The saturation field of the spin-(½, 1) XXZ comb with single-ion anisotropy

Each cell n ∈ ℤ has spins aₙ and bₙ of lengths ½ and 1 (ħ = 1), and

H = H₀ − h Sᶻ_total, with H₀ = Σₙ [−(aˣₙaˣₙ₊₁ + aʸₙaʸₙ₊₁) − 2 aᶻₙaᶻₙ₊₁ + 2 (aˣₙbˣₙ + aʸₙbʸₙ) + 4 aᶻₙbᶻₙ − 0.25 (bᶻₙ)²].

Bracket h_sat, the least h at which the polarized state is a ground state.

Bounds and percentage ranges are rounded outwards (lower ends down, upper ends up), but values after ≈ are rounded to the nearest. Excesses come from the printed numbers.

The polarized state has ⟨H₀⟩ = −2 × 1/4 + 4 × 1/2 − 0.25 × 1 = 1.25 per cell. A magnon (one spin lowered by a step) of momentum k costs an eigenvalue of h + T, where the Hermitian matrix T has

T_aa = −2 − cos k, T_bb = −1.75, T_ab = √2.

With u = cos k, det(h + T) = h² − uh − 3.75h + 1.75u + 1.5. This is h² − 4.75h + 3.25 at k = 0 and h² − 2.75h − 0.25 at k = π. Over all k, the largest root in h occurs at k = 0. Below it a magnon lowers the energy, so h_sat ≥ h₁ = (19 + 3√17)/8 ≈ 3.92116.

For each spin let ν = s − Sᶻ and β = S⁺/√(2s). Then, summing the quadratic form over sites, H = const + β†(h + T)β + V, with

V = Σₙ [−2 ν(aₙ)ν(aₙ₊₁) + 4 ν(aₙ)ν(bₙ) + (h − 2.25) ν(bₙ)(ν(bₙ) − 1)/2].

Magnons attract through ν(aₙ)ν(aₙ₊₁), so h₁ might not suffice.

N magnons that change H₀ by E prove h_sat ≥ −E/N. A site named twice is lowered twice. On Bloch sums of the magnon pairs a₁a₂, a₁b₂, b₁a₂ and b₁b₂ with momentum π, H₀ changes by [[−6, √2, √2, 0], [√2, −3.75, 0, √2], [√2, 0, −3.75, √2], [0, √2, √2, −3.5]], with lowest level at most −7.4727, so h_sat ≥ 3.7363, not yet above h₁. Each row below limits the span from the first magnon to the last, in sites ordered a₁, b₁, a₂, …, which cramps the larger N.

N | greatest span | states | momentum | mean span | h_sat ≥ | above h₁?
2 | 48 | 97 | 0 | 3.5 | 3.99248 | yes
3 | 24 | 600 | 0 | 5.0 | 4.08305 | yes
4 | 12 | 644 | 0 | 6.6 | 4.15792 | yes
5 | 8 | 404 | 0 | 7.7 | 4.03415 | yes
6 | 6 | 144 | 0 | 5.2 | 2.73954 | no

The four magnons favour a₁a₂a₃a₄ (38%), b₁a₂a₃a₄ (8.9%) and a₁a₂a₃b₄ (8.9%), with the rest spread over other configurations. A matrix-product state of bond dimension 16 has ⟨H₀⟩ ≤ −3.202511 and ⟨Sᶻ⟩ ≥ 0.499999 per cell, which gives h_sat ≥ (1.25 + 3.202511)/(1.5 − 0.499999) ≥ 4.45250.

From above, H is the sum of the translates of

K = −(aˣ₁aˣ₂ + aʸ₁aʸ₂) − 2 aᶻ₁aᶻ₂ + 2 (aˣ₁bˣ₁ + aʸ₁bʸ₁) + 4 aᶻ₁bᶻ₁ − (1/4) (bᶻ₁)² − h[(1/2) (aᶻ₁ + aᶻ₂) + bᶻ₁],

whose polarized state lies below all its states with 1, 2, 3 and 4 magnons beyond h ≈ 6.891, 4.349, 1.702 and 0.000, so h_sat ≤ 6.891. Longer runs of sites, and added terms that cancel between translates, give these upper bounds:

best cluster tried of each length | equal shares | best terms added | excess over 4.45250 | time
a₁b₁a₂ | 6.891 | 4.470 | 0.39% | 0.04 s
a₁…b₂ | 4.463 | 4.463 | 0.24% | 0.05 s
a₁…a₃ | 5.888 | 4.45311 | 0.014% | 0.1 s
a₁…b₃ | 4.4611 | 4.45310 | 0.013% | 0.2 s
a₁…a₄ | 5.465 | 4.45256 | 0.0013% | 0.5 s

So 4.45250 ≤ h_sat ≤ 4.45256, which exceeds h₁ by 13.5 to 13.6%. The lower bound comes from the matrix-product state, and the upper from the row a₁…a₄, by separate certificates that are not printed.

With coupling g on (bᶻₙ)², and 2, 3 and 4 magnons kept within spans of only 32, 16 and 10 sites, which can understate or hide their binding:

g | h₁ | reached at | from 2 to 4 magnons | best upper bound on a₁…a₄
−0.125 | (39 + √593)/16 ≈ 3.9595 | k = 0 | 4.1735 (N = 4) | 4.4659
−0.375 | (37 + √633)/16 ≈ 3.8850 | k = 0 | 4.1329 (N = 4) | 4.4401
−0.5 | (9 + √41)/4 ≈ 3.8508 | k = 0 | 4.1145 (N = 4) | 4.4283
−0.75 | (17 + √177)/8 ≈ 3.7880 | k = 0 | 4.0810 (N = 4) | 4.4066
−1 | 2 + √3 ≈ 3.7321 | k = 0 | 4.0512 (N = 4) | 4.3870